One proton and three neutrons in the 0d5/2 shell with pairing and a quadrupole force: bounds on the lowest I = 5, T = 1 level

One proton and three neutrons occupy one j = 5/2 orbit, a finite basis of 12 states, as in the simplest model of ²⁰F on a ¹⁶O core. In MeV,
H = −1.5 n₀ − 0.66 n₁ − 0.1 n₂ + 0.41 n₃ + 0.5 n₄ − 0.36 n₅,
where n_J counts the pairs of angular momentum J = 0, …, 5 (isospin 1 for even J, 0 for odd). The pair energies are those of a quadrupole–quadrupole attraction, rounded, with a further 0.5 MeV of attraction for J = 0. Bound E, the lowest of the two levels with total spin I = 5 and isospin T = 1.

Bounds are rounded outwards (lower ones down, upper ones up). Gaps and percentages come from the printed numbers.

⟨H⟩ depends only on the mean n_J ≥ 0, so minimizing it under any conditions that every state obeys bounds E from below. There are 4·3/2 = 6 pairs, so E ≥ 6·(−1.5) = −9. Written as a sum over pairs, T² fixes Y = n₀ + n₂ + n₄ at T(T + 1)/2 + 3·4·2/8 = 4. Likewise I² fixes X = 2 n₁ + 6 n₂ + 12 n₃ + 20 n₄ + 30 n₅ at I(I + 1) + 4·2·j(j + 1) = 30 + 70 = 100. These sum rules give −2.72, at n₀ = 2, n₄ = 2 and n₅ = 2.

The square of the rank-k multipole operator (k = 2, …, 5) can't be negative. Recoupled into pairs, it is G_k = 4 + 2 Σ R_k(J) n_J ≥ 0, with R_k(J) = −6(−1)^J{5/2 5/2 J; 5/2 5/2 k} (a 6j symbol). The isovector one (k ≥ 1) is G′_k = 12 + 2 (Σ_(J even) − 3 Σ_(J odd)) R_k(J) n_J ≥ 0. The SO(5) quasi-spin Casimir gives n₀ = [(4 − v)(14 − v)/4 + t(t + 1) − 2]/6 at seniority v and reduced isospin t. State counting allows (v, t) = (2, 0) and (4, 1), with n₀ = 2/3 and 0, so n₀ ≤ 2/3.

Of these 10 inequalities the minimum violates three. Each step imposes the violated one that raises the bound most.
1. Imposing n₀ ≤ 2/3 gives E ≥ −1.20, at n₀ = 2/3, n₂ = 40/21, n₄ = 10/7 and n₅ = 2. In its place, G₃ (which was −1.3) would give −2.30 and G₅ (which was −0.087) would give −2.67.
Now all 10 hold. The linear program's multipliers give a certificate, in which no term after the first is negative in this sector. Using Σ n_J = 6,
H = −628/525 + (9/10) n₁ + (1079/700) n₃ + (8/7) (2/3 − n₀) + (451/350) (Y − 4) + (3/70) (X − 100) ≥ −628/525.
Leaving out one group at a time, the linear program falls to −2.30 without seniority, and can spare the G′_k, the even-rank G_k or the odd-rank G_k.

Trial states in this sector bound E from above. One of greatest G₂, with n_J ≈ 0.56, 0.29, 1.25, 0.17, 2.19, 1.53, gives E ≤ −0.54. The best I = 5, T = 1 vector in 4 determinants (6 ms), with n_J ≈ 0.59, 0.25, 1.23, 0.21, 2.18, 1.53, gives E ≤ −0.55. The best vector's excess of 0.65 MeV over −1.20 comes from the certificate's terms (multiplier times value in the unrounded state), led by (1079/700)·0.211 for n₃ (50%), (9/10)·0.254 for n₁ (35%) and (8/7)·0.0763 for (2/3 − n₀) (13%). The other 2% is rounding.

For O of the form a†a†a† (T1) or a†a†a (T2), the three-body terms of O†O + OO† ≥ 0 cancel, which leaves 25 matrix conditions on the n_J, of size ≤ 6. Step 1 violates four, above all T2 at rank 5/2 and isospin 1/2. That one implies −8 n₀ + 41 n₁ − n₂ + 12 n₃ + 7 n₄ − 5 n₅ ≥ 0, where step 1 has −7.2, and this cut alone gives −1.10. With all 25, a minimum (uncertified) has n_J ≈ 0.67, 0.18, 1.54, 0.00, 1.80, 1.82.
conditions | E ≥ | gap | time
sum rules | −2.72 | 109% | <1 ms
linear program | −1.20 | 33% | 1 ms
+ T1 | −1.20 | 33% | 20 ms
+ T2 | −1.03 | 24% | 40 ms
Gaps to the upper bound are shares of the 2 MeV spread of the pair energies. So −1.03 ≤ E ≤ −0.55 MeV, with the lower bound from the T2 row, whose own certificate isn't printed.

Adding ⟨H⟩ ≤ −0.55 and extremizing each n_J encloses its mean in the true lowest state.
J | linear program | + T1, T2
0 | 0.10 to 0.67 | 0.26 to 0.67
1 | 0.00 to 0.72 | 0.00 to 0.52
2 | 0.46 to 2.72 | 0.83 to 2.08
3 | 0.00 to 0.42 | 0.00 to 0.42
4 | 1.18 to 2.87 | 1.61 to 2.50
5 | 1.28 to 2.00 | 1.40 to 1.82
An average state of this isospin has n₅ = 22/21, so the lowest one has at least 1.3 times as many J = 5 pairs.